Choosing N-representability conditions beyond P, Q and G: 5 electrons in 6 orbitals of V(O)H₃⁻

V(O)H₃⁻, tetrahedral at the metal. Bond lengths in Å: V–O 1.64; V–H4 1.68. We keep 5 electrons in 6 localized ROHF/def2-SVP orbitals of the doublet, and freeze the other 30. Filled in the mean field: 1 = π(V–O), 2 = σ(V–H4). Half filled: 3 = d(V). Empty: 4 = d′(V), 5 = σ*(V–H4), 6 = outer σ(V–H4). Outer orbitals lie beyond the valence shells.

H = Σ h_pq E_pq + ½ Σ (pq|rs)(E_pq E_rs − δ_qr E_ps), where E_pq = a_p†a_q + b_p†b_q, and a and b annihilate up and down electrons. Our bounds are for this finite model, defined by these rounded integrals, with h_pq = h_qp, (pq|rs) = (qp|rs) = (rs|pq) and all others zero. Repulsion integrals under 8 were replaced by their mean field. All energies are in millihartree.
h11 = −1688, h22 = −1601, h33 = −1729, h44 = −1653, h55 = −1300, h66 = −787, h12 = 30, h14 = 52, h15 = 25, h16 = −45, h24 = 60, h25 = −70, h26 = 165, h45 = 9, h46 = −44, h56 = 92
(11|11) = 628, (11|22) = 229, (11|33) = 340, (11|44) = 350, (11|55) = 333, (11|66) = 230, (22|22) = 539, (22|33) = 362, (22|44) = 345, (22|55) = 362, (22|66) = 313, (33|33) = 748, (33|44) = 654, (33|55) = 482, (33|66) = 293, (44|44) = 661, (44|55) = 464, (44|66) = 286, (55|55) = 410, (55|66) = 273, (66|66) = 255
(14|14) = 27, (15|15) = 37, (16|16) = 12, (23|23) = 8, (24|24) = 11, (25|25) = 75, (26|26) = 38, (34|34) = 24, (35|35) = 15, (45|45) = 16, (56|56) = 20
(11|14) = 54, (11|15) = 69, (11|16) = 45, (11|24) = −16, (11|25) = 36, (11|26) = −28, (11|45) = 23, (11|46) = 19, (11|56) = 16, (22|14) = −25, (22|15) = −21, (22|24) = 12, (22|25) = −85, (22|26) = −35, (22|45) = −22, (22|46) = 13, (22|56) = −44, (33|12) = −26, (33|14) = −56, (33|15) = −62, (33|24) = −40, (33|25) = 87, (33|26) = −75, (33|45) = −12, (33|46) = 17, (33|56) = −47, (44|12) = −21, (44|14) = −58, (44|15) = −52, (44|24) = −41, (44|25) = 80, (44|26) = −68, (44|46) = 17, (44|56) = −40, (55|12) = −14, (55|14) = −25, (55|15) = −31, (55|24) = −15, (55|25) = 21, (55|26) = −43, (55|45) = −8, (55|46) = 10, (55|56) = −25, (66|14) = −11, (66|15) = −12, (66|25) = −16, (66|56) = −21
(12|25) = −9, (14|15) = 25, (14|16) = 10, (14|25) = −8, (14|26) = 8, (14|56) = 13, (15|16) = 14, (15|25) = −11, (15|56) = 9, (23|35) = 8, (24|25) = −20, (24|26) = 8, (25|26) = −18

How cheaply can we bound the energy E of the lowest doublet to within 0.1? The variational 2-RDM (two-electron reduced density matrix) lower bound, or bootstrap, is a semidefinite program. Its unknowns are the one- and two-body moments (expectation values), and it minimizes ⟨H⟩ under conditions that the true state meets. The moments that it finds, the minimizer, need not be those of any state. They can be taken real, and averaged over spin rotations and the changes of orbitals' signs that leave H unchanged. For an open shell, averaging over rotations makes the program smaller but the bound weaker. We start with the sum rules ⟨N⟩ = 5, ⟨E_pq N⟩ = 5⟨E_pq⟩ and ⟨S²⟩ = ¾, and with ⟨O†O⟩ ≥ 0 for every O that removes two electrons (the P condition), adds two (Q) or moves one (G). At each step we try further conditions, going on to larger ones, up to a limit, if none gains much. We shortlist them by their results, and from that list keep the cheapest that meets the target, or else the cheapest that gains at least half as much as the best.

For orbital 1, say, n1 = E11, m1 = 2 − n1, q1 = n1 − 1, S1 is its spin, and z1, s1 and d1 project on zero, single and double occupation. A configuration lists the number of electrons in each orbital. The upper bound comes from a trial state, here the lowest doublet eigenvector, at −4842.192. Its main configurations, with their weights rounded down, are 221000 98.2%, 201020 0.55%, 021110 0.15%, 211010 0.13%, 121100 0.12%, 201110 0.11%. Numbers are computed in floating point unless they are called proved. Proved bounds are rounded outwards. Unproved energies and gains can be off by 1 in their last digit, as we round them so that they add up. Working uses the printed numbers, an expectation value given without working uses the unrounded moments, and a 0 may be a small number rounded.

Step 1. P, Q and G give −4844.784, which leaves a gap of 2.592. We show a few of the moments, rounded, in units of 10⁻⁴. We mostly pick ones that differ a lot from the trial state's, or that a test below depends on.
moment | meaning | trial state | minimizer
d4 | d′(V) doubly occupied | 10 | 21
q3 | excess electrons in d(V) | 0 | −82
s3 | d(V) singly occupied | 10000 | 9916
m1n4 | holes in π(V–O) times electrons in d′(V) | 92 | 169
q3n4 | excess electrons in d(V) times electrons in d′(V) | 0 | −120
E52 | an electron from σ(V–H4) to σ*(V–H4) | 277 | 296
E62² | a pair from σ(V–H4) to outer σ(V–H4) | −626 | −848
Against the trial state, the minimizer changes the terms of H that move no electrons by +3.81. Among the others, it saves most on moving an electron from σ(V–H4) to σ*(V–H4) (−1.15), then a pair from σ(V–H4) to outer σ(V–H4) (−0.84), then a pair from σ(V–H4) to σ*(V–H4) (−0.76).

Erdahl's T1 condition is ⟨O†O + OO†⟩ ≥ 0 for any sum O of products of three annihilators. The three-body terms cancel. T2 is like T1, but for products of a creator followed by two annihilators. The negative eigenvalues of the whole T1 matrix, over spin orbitals, add up to −636 in those units, with most weight on products of the orbitals 125 (18%), 126 (15%), 235 (11%) and 256 (6%). Those of T2 add up to −2961, led by 5†25 (5%), 5†26 (5%), 5†16 (4%) and 2†23 (4%).

To find the numbered tests, we scan thousands of simple inequalities at the minimizer, and pick a few that it breaks, favouring short ones with a large estimated gain. For contrast, we sometimes add one that it meets.

(1) X = q3 + n4, the electrons in d(V) and d′(V) less 1, takes integer values, so X² ≥ X.
⟨X⟩ = ⟨q3 + n4⟩ = −82 + 187 = 105
⟨X²⟩ = ⟨1 + n4 − s3 + 2 d4 + 2 q3n4⟩ = 10000 + 187 − 9916 + 2(21) + 2(−120) = 73
⟨½X(X − 1)⟩ = ½(73) − ½(105) = −16, which is impossible. The trial state gives 10.1.

(2) An odd number of electrons in π(V–O) and σ*(V–H4) leaves a net spin. With Y = m1 − 2 q3 − 2 n4 − n5 + 1 and T = S1 + S5, Y + 2Tz is odd, so its square is at least 1, and averaging over rotations gives 3Y² + 4T² ≥ 3.
⟨Y²⟩ = ⟨5 + 3 m1 − 4 q3 − n5 + 2 z1 − 4 s3 + 8 d4 + 2 d5 − 4 m1q3 − 4 m1n4 − 2 m1n5 + 8 q3n4 + 4 q3n5 + 4 n4n5⟩ = 50000 + 3(158) − 4(−82) − 222 + 2(62) − 4(9916) + 8(21) + 2(98) − 4(−70) − 4(169) − 2(145) + 8(−120) + 4(−73) + 4(90) = 9826
⟨T²⟩ = ⟨¾ s1 + ¾ s5 + 2 S1·S5⟩ = ¾(35) + ¾(25) + 2(−1) = 43
⟨3Y² + 4T² − 3⟩ = 3(9826) + 4(43) − 30000 = −350, which is impossible. The trial state gives 254. Mixing in 350/604 ≈ 58% of the trial state would repair it, so alone it can close at most that much of the gap.

Braces limit O to some orbitals. Three sets in braces give the orbitals for each of O's three factors. Doublet or quartet limits O to that spin. We can ask that a few orbitals have a positive reduced density matrix, with only the electron numbers and spins that the other orbitals can complete. Its higher moments are new unknowns, shared with any other condition on those orbitals.
A condition's cost is its number of Lagrange multipliers: one for an equation or inequality, and r(r + 1)/2 for each spin block with r rows, which makes 2034 for P, Q and G. Its least eigenvalue is that of its matrix at the current minimizer, in the moments' units, with a row for each distinct product of operators. Its gain is the rise in the bound when we add it and solve again. A density matrix has a row for each allowed state. Higher moments are chosen to make the least eigenvalue as large as possible, even where kept conditions share them.
To search for good orbitals for a type of condition, we estimate the gains of many choices, solve with up to three of the most promising, and list the best. Other candidates may just take the orbitals of a numbered test. In all we solve with 17 conditions, and list 7.
condition | cost | least eigenvalue | gain
(2) alone | 1 | – | 0.122
density matrix of {3,4} | 15 | −2.0 | 0.079
quartet T2 on {2,3,5} | 45 | −13 | 0.134
quartet T2 on {2,4,5,6}†{1,5}{2,5} | 78 | −19 | 0.302
T2 on {2,5}†{3}{2,4,5} | 99 | −45 | 0.419
density matrix of {2,3,5} | 104 | −3.5 | 0.454
T1 on {2}{2,5,6}{1,2,4,5} | 135 | −19 | 0.604
We keep quartet T2 on {2,4,5,6}†{1,5}{2,5}, and the gap falls to 2.290.

Step 2.
moment | meaning | trial state | minimizer
q3 | excess electrons in d(V) | 0 | −70
s3 | d(V) singly occupied | 10000 | 9928
m1n6 | holes in π(V–O) times electrons in outer σ(V–H4) | 19 | 102
m2n6 | holes in σ(V–H4) times electrons in outer σ(V–H4) | 65 | 143
E52 | an electron from σ(V–H4) to σ*(V–H4) | 277 | 297

The negative eigenvalues of T1 add up to −541, led by 126 (15%), 125 (12%), 235 (11%) and 116 (6%). Those of T2 add up to −2839, led by 5†26 (5%), 2†23 (4%), 5†16 (4%) and 4†26 (4%).

(3) An odd number of electrons in π(V–O), σ(V–H4) and outer σ(V–H4) leaves a net spin. With Y = m1 + m2 − n6 − 1 and T = S1 + S2 + S6, Y + 2Tz is odd, so 3Y² + 4T² ≥ 3.
⟨Y²⟩ = ⟨1 − m1 − m2 + 3 n6 + 2 z1 + 2 z2 + 2 d6 + 2 m1m2 − 2 m1n6 − 2 m2n6⟩ = 10000 − 147 − 244 + 3(77) + 2(57) + 2(106) + 2(29) + 2(77) − 2(102) − 2(143) = 9888
⟨T²⟩ = ⟨¾ s1 + ¾ s2 + ¾ s6 + 2 S1·S2 + 2 S1·S6 + 2 S2·S6⟩ = ¾(34) + ¾(33) + ¾(20) + 2(−5) + 2(−1) + 2(−4) ≈ 45
⟨3Y² + 4T² − 3⟩ = 3(9888) + 4(45) − 30000 = −156, which is impossible. The trial state gives 25.1.

We solve with 22 conditions, and list 10.
condition | cost | least eigenvalue | gain
(3) alone | 1 | – | 0.033
T1 on {2,5,6} | 37 | −8.9 | 0.074
quartet T2 on {2,3,5} | 45 | −7.7 | 0.048
density matrix of {2,3,5} | 104 | −3.6 | 0.346
T1 on {1}{5,6}{1,2,4,5,6} | 120 | −16 | 0.316
quartet T2 on {1,2,4,5,6}†{1,6}{5,6} | 120 | −14 | 0.109
T1 on {2}{2,5,6}{1,2,4,5} | 135 | −14 | 0.380
T1 on {1,2,5,6} | 220 | −16 | 0.532
T2 on {4,5}†{1,5}{2,5,6} | 308 | −11 | 0.126
density matrices of {1,5,6}, {2,3,5} and {2,5,6} | 312 | −3.6 | 0.685
We keep the density matrix of {2,3,5}, and the gap falls to 1.944.

Step 3.
moment | meaning | trial state | minimizer
q3 | excess electrons in d(V) | 0 | −62
s3 | d(V) singly occupied | 10000 | 9936
n4n5 | electrons in d′(V) times electrons in σ*(V–H4) | 31 | 92
q3n4 | excess electrons in d(V) times electrons in d′(V) | 0 | −100
E52 | an electron from σ(V–H4) to σ*(V–H4) | 277 | 281

The negative eigenvalues of T1 add up to −418, led by 126 (22%), 125 (16%), 146 (6%) and 116 (6%). Those of T2 add up to −1865, led by 5†26 (6%), 5†16 (5%), 4†25 (4%) and 4†16 (4%).

T2′ extends T2 by letting each of its two squares add its own single annihilators, on any of the same orbitals, to O.
(4) This tests the amplitude for moving an electron from d′(V) to σ*(V–H4) with the T2′ operators u = q3a2, v = E45a2, w = n4a2 and x = E54a2, writing (u,v) for ⟨u†v + vu†⟩.
(u,u) = ⟨1 − s3⟩ = 10000 − 9936 = 64
(v,v) = ⟨n5 + ½ m2n4 − ½ m2n5 − ½ n4n5 − 2 S4·S5⟩ = 221 + ½(92) − ½(346) − ½(92) − 2(−15) = 78
(w,w) = ⟨n4 + 2 d4⟩ = 164 + 2(19) = 202
(x,x) = ⟨n4 − ½ m2n4 + ½ m2n5 − ½ n4n5 − 2 S4·S5⟩ = 164 − ½(92) + ½(346) − ½(92) − 2(−15) = 275
(u,v) = ⟨E54q3⟩ = 11
(u,w) = ⟨q3n4⟩ = −100
(u,x) = ⟨E54q3⟩ = 11
(v,w) = ⟨E54 + n4E54 − ½ E54m2⟩ = −12 + 15 − ½(−111) = 58.5
(v,x) = ⟨E54²⟩ = 60
(w,x) = ⟨n4E54 + ½ E54m2⟩ = 15 + ½(−111) = −40.5
For O = 5u − 3v + 3w + x, (O,O) = 25(64) + 9(78) + 9(202) + 275 − 30(11) + 30(−100) + 10(11) − 18(58.5) − 6(60) + 6(−40.5) = −481, which is impossible. The trial state gives 711. So alone it can close at most 481/1192 ≈ 40% of the gap.

(5) Let T = S1 + S2, the spin of π(V–O) and σ(V–H4), and R = S − T. They must couple to spin ½, so T·S = ½(S² + T² − R²) is 0 if T² = 0, and otherwise has these ranges: T² = ¾, −¼ to ¾; T² = 2, −½ to 1. So T² + 3 T·S ≥ 0.
⟨T²⟩ = ⟨¾ s1 + ¾ s2 + 2 S1·S2⟩ = ¾(36) + ¾(45) + 2(−5) ≈ 51
⟨T·R⟩ = ⟨S1·S3 + S1·S4 + S1·S5 + S1·S6 + S2·S3 + S2·S4 + S2·S5 + S2·S6⟩ = 2 + (−28) + 1 + 0 + (−28) + (−5) + 2 + (−7) = −63
With T·S = T² + T·R, ⟨T² + 3 T·S⟩ = ⟨4 T² + 3 T·R⟩ = 4(51) + 3(−63) = 15, so it holds. The trial state gives 27.2.

We solve with 17 conditions, and list 8.
condition | cost | least eigenvalue | gain
(4) alone | 1 | – | 0.038
(4) with any coefficients | 10 | −12 | 0.045
T1 on {1,2,5} | 37 | −10 | 0.068
T2 on {1,4} | 39 | −0.53 | 0.000
density matrix of {2,5,6} | 104 | −0.78 | 0.303
T1 on {1,4}{5,6}{1,2,5,6} | 289 | −22 | 0.634
quartet T2 on {2,4,5,6}†{1,5,6}{2,5,6} | 300 | −14 | 0.218
density matrices of {1,5,6}, {2,3,5} and {2,5,6} | 312 | −0.85 | 0.339
We keep T1 on {1,4}{5,6}{1,2,5,6}, and the gap falls to 1.310.

Step 4.
moment | meaning | trial state | minimizer
n4 | electrons in d′(V) | 78 | 133
q3 | excess electrons in d(V) | 0 | −34
s3 | d(V) singly occupied | 10000 | 9965
E52 | an electron from σ(V–H4) to σ*(V–H4) | 277 | 289
E62² | a pair from σ(V–H4) to outer σ(V–H4) | −626 | −757
Against the trial state, the minimizer changes the terms of H that move no electrons by +2.17. Among the others, it saves most on moving an electron from σ(V–H4) to σ*(V–H4) (−0.67), then a pair from σ(V–H4) to outer σ(V–H4) (−0.50), then two electrons from π(V–O) and σ(V–H4) to d′(V) and outer σ(V–H4) (−0.29).

The negative eigenvalues of T1 add up to −296, led by 125 (10%), 235 (9%), 134 (7%) and 256 (6%). Those of T2 add up to −1486, led by 5†26 (4%), 5†16 (4%), 5†24 (3%) and 2†25 (3%).

We solve with 26 conditions, and list 12.
condition | cost | least eigenvalue | gain
T2 on {1,2} | 39 | 9.6 | 0.000
T1 on {2,4,5,6} | 220 | −9.5 | 0.205
quartet T2 on {1,2,5,6} | 300 | −6.9 | 0.095
T2 on {2,5}†{1,5}{4,5,6} | 308 | −4.3 | 0.013
density matrices of {1,4,5}, {2,4,5} and {4,5,6} | 312 | −1.2 | 0.236
density matrices of {1,5,6}, {2,3,5} and {2,5,6} | 312 | −0.34 | 0.147
T1 on {2,6}{2,5,6}{1,2,4,5} | 328 | −11 | 0.312
T1 on {5,6}{1,2,4,5}{1,2,4,6} | 573 | −12 | 0.567
T2 on {4,5,6}†{1,2}{4,5,6} | 837 | −6.6 | 0.095
density matrix of {1,2,5,6} | 846 | −0.40 | 0.796
T1 on {1,2,4,5,6} | 875 | −15 | 0.786
T2 on {4,5,6}†{1,2,5}{4,5,6} | 1626 | −9.1 | 0.168
We keep T1 on {5,6}{1,2,4,5}{1,2,4,6}, and the gap falls to 0.743.

Step 5.
moment | meaning | trial state | minimizer
n4 | electrons in d′(V) | 78 | 117
s3 | d(V) singly occupied | 10000 | 9973
m1n5 | holes in π(V–O) times electrons in σ*(V–H4) | 96 | 121
m2n5 | holes in σ(V–H4) times electrons in σ*(V–H4) | 290 | 313
E52 | an electron from σ(V–H4) to σ*(V–H4) | 277 | 315

The negative eigenvalues of T2 add up to −908, led by 5†24 (5%), 2†23 (4%), 5†14 (3%) and 1†12 (3%).

(6) An odd number of electrons in π(V–O), σ(V–H4), σ*(V–H4) and outer σ(V–H4) leaves a net spin. With Y = m1 + m2 − n5 − n6 − 1 and T = S1 + S2 + S5 + S6, Y + 2Tz is odd, so 3Y² + 4T² ≥ 3.
⟨Y²⟩ = ⟨1 − m1 − m2 + 3 n5 + 3 n6 + 2 z1 + 2 z2 + 2 d5 + 2 d6 + 2 m1m2 − 2 m1n5 − 2 m1n6 − 2 m2n5 − 2 m2n6 + 2 n5n6⟩ = 10000 − 125 − 225 + 3(210) + 3(47) + 2(48) + 2(95) + 2(78) + 2(13) + 2(39) − 2(121) − 2(34) − 2(313) − 2(77) + 2(18) = 9913
⟨T²⟩ = ⟨¾ s1 + ¾ s2 + ¾ s5 + ¾ s6 + 2 S1·S2 + 2 S1·S5 + 2 S1·S6 + 2 S2·S5 + 2 S2·S6 + 2 S5·S6⟩ = ¾(28) + ¾(36) + ¾(54) + ¾(21) + 2(−6) + 2(−1) + 2(−1) + 2(−4) + 2(−6) + 2(−8) ≈ 52
⟨3Y² + 4T² − 3⟩ = 3(9913) + 4(52) − 30000 = −53, which is impossible. The trial state gives 68. So alone it can close at most 53/121 ≈ 44% of the gap.

We solve with 8 conditions, and list 5.
condition | cost | least eigenvalue | gain
(6) alone | 1 | – | 0.006
T2 on {1,2,4,5,6}†{1}{2,4,6} | 585 | −4.3 | 0.037
density matrix of {1,2,5,6} | 846 | −0.13 | 0.390
density matrix of {1,2,4,5} | 846 | −0.39 | 0.329
quartet T2 on {1,2,4,5,6} | 1275 | −8.1 | 0.144
We keep the density matrix of {1,2,5,6}, and the gap falls to 0.353.

Step 6.
moment | meaning | trial state | minimizer
s3 | d(V) singly occupied | 10000 | 9969
z1 | π(V–O) empty | 41 | 45
S1·S3 | spin correlation of π(V–O) and d(V) | −1 | −31
E41 | an electron from π(V–O) to d′(V) | −474 | −530
E41² | a pair from π(V–O) to d′(V) | −578 | −638

The negative eigenvalues of T1 add up to −183, led by 134 (17%), 124 (15%), 235 (13%) and 135 (9%). Those of T2 add up to −682, led by 1†13 (9%), 2†23 (4%), 5†24 (4%) and 5†14 (4%).

(7) Let T = S1 + S2 + S3, the spin of π(V–O), σ(V–H4) and d(V), and X = s3 − s1 − s2. If just 3 is singly occupied, X = 1 and a spin is left over, so T² ≥ ¾. Otherwise X ≤ 0. So T² ≥ ¾X.
⟨T² − ¾X⟩ = ⟨(3/2) s1 + (3/2) s2 + 2 S1·S2 + 2 S1·S3 + 2 S2·S3⟩ = (3/2)(28) + (3/2)(35) + 2(−4) + 2(−31) + 2(−9) = 6.5, so it holds. The trial state gives 58.

(8) The spin of π(V–O) can't pair fully with d(V) and d′(V) at once. They have spin j ≤ 1, and its product with a spin ½ is at least −(j + 1)/2. So S1·(S3 + S4) ≥ −s1.
⟨s1 + S1·S3 + S1·S4⟩ = 28 + (−31) + (−19) = −22, which is impossible. The trial state gives 9.6. So alone it can close at most 22/31.6 ≈ 70% of the gap.

We solve with 11 conditions, and list 6.
condition | cost | least eigenvalue | gain
(8) alone | 1 | – | 0.006
density matrix of {1,3,4} | 104 | −0.79 | 0.034
T1 on {1,2,4,5} | 220 | −7.4 | 0.021
density matrix of {1,2,4,5} | 846 | −0.31 | 0.098
T2 on {1,2,4,5,6}†{1,4}{1,4,5,6} | 2155 | −11 | 0.045
all of T1 | 2695 | −22 | 0.159
We keep the density matrix of {1,2,4,5}, and the gap falls to 0.255.

Step 7. The unit is now 10⁻⁵.
moment | meaning | trial state | minimizer
d4 | d′(V) doubly occupied | 101 | 129
S1·S3 | spin correlation of π(V–O) and d(V) | −14 | −330
S3·S4 | spin correlation of d(V) and d′(V) | 23 | 184
E52 | an electron from σ(V–H4) to σ*(V–H4) | 2771 | 2848
E41² | a pair from π(V–O) to d′(V) | −5777 | −6225
Against the trial state, the minimizer changes the terms of H that move no electrons by +0.605. Among the others, it saves most on moving a pair from π(V–O) to d′(V) (−0.121), then an electron from σ(V–H4) to σ*(V–H4) (−0.099), then an electron from π(V–O) to d′(V) (−0.092).

The negative eigenvalues of T1 add up to −1251, led by 134 (24%), 235 (21%), 236 (11%) and 135 (10%). Those of T2 add up to −4490, led by 1†13 (14%), 3†25 (6%), 2†23 (6%) and 5†35 (6%).

(9) The spin of d(V) can couple to d′(V) only while that holds one electron, and S3·S4 is −¾ in a singlet and ¼ in a triplet. So S3·S4 ≤ ¼ s4.
⟨¼ s4 − S3·S4⟩ = ¼(660) − 184 = −19, which is impossible. The trial state gives 122. So alone it can close at most 19/141 ≈ 13% of the gap.

We solve with 24 conditions, and list 12. From a long list like this one we also drop some at random, but never the best of all.
condition | cost | least eigenvalue | gain
(9) alone | 1 | – | 0.005
density matrix of {3,4} | 15 | −9.6 | 0.005
T1 on {3}{1,4,5}{1,4,6} | 126 | −89 | 0.010
T2 on {1,2,4,5}†{3}{1,4,5} | 378 | −145 | 0.033
T2 on {3,4,5} | 423 | −33 | 0.007
T2 on {1,3,4,5} | 2380 | −137 | 0.025
all of T1 | 2695 | −249 | 0.092
T2′ on {1,4,5,6}†{1,2,4}{1,2,4,5,6} | 5131 | −49 | 0.040
T2 on {1,2,4,5,6} | 9150 | −50 | 0.051
T2′ on {1,2,4,5,6}†{1,4,5,6}{1,2,4,5,6} | 9790 | −59 | 0.088
all of T2 | 27531 | −323 | 0.160
all of T2′ | 30201 | −323 | 0.226
We keep all of T2, and the gap falls to 0.095.

These seven additions cost 30267, and meet the target. Leaving out each addition in turn would lose 0.000, 0.014, 0.000, 0.018, 0.029, 0.016 and 0.160. So T1 on {1,4}{5,6}{1,2,5,6}, the costliest that the target can spare, could now be dropped, which would save 289 and leave a gap of 0.095. For comparison, P, Q and G would leave 0.426 with all of T1 at a cost of 2695, or 0.049 with all of T2′ at a cost of 30201.

For the member of the multiplet with Sz = S, which S₊ annihilates, instead of the average over rotations, P, Q and G alone would cost 5772 and leave an energy gap of 1.283.

For the conditions that we kept, the Lagrange multipliers write H as a constant plus terms with nonnegative expectation values (a sum-of-squares certificate, too long to print). Rounding them and the trial state, checking in exact arithmetic and rounding the result outwards proves −4842.288 ≤ E ≤ −4842.191.
Evaluating the certificate in the trial state shows where the remaining gap is, rounded so as to add up: 0.002 in P, 0.005 in Q, 0.028 in G, 0.009 in the density matrix of {2,3,5}, 0.005 in T1 on {5,6}{1,2,4,5}{1,2,4,6}, 0.005 in the density matrix of {1,2,5,6}, 0.002 in the density matrix of {1,2,4,5} and 0.039 in all of T2. The other conditions have under 0.001 each.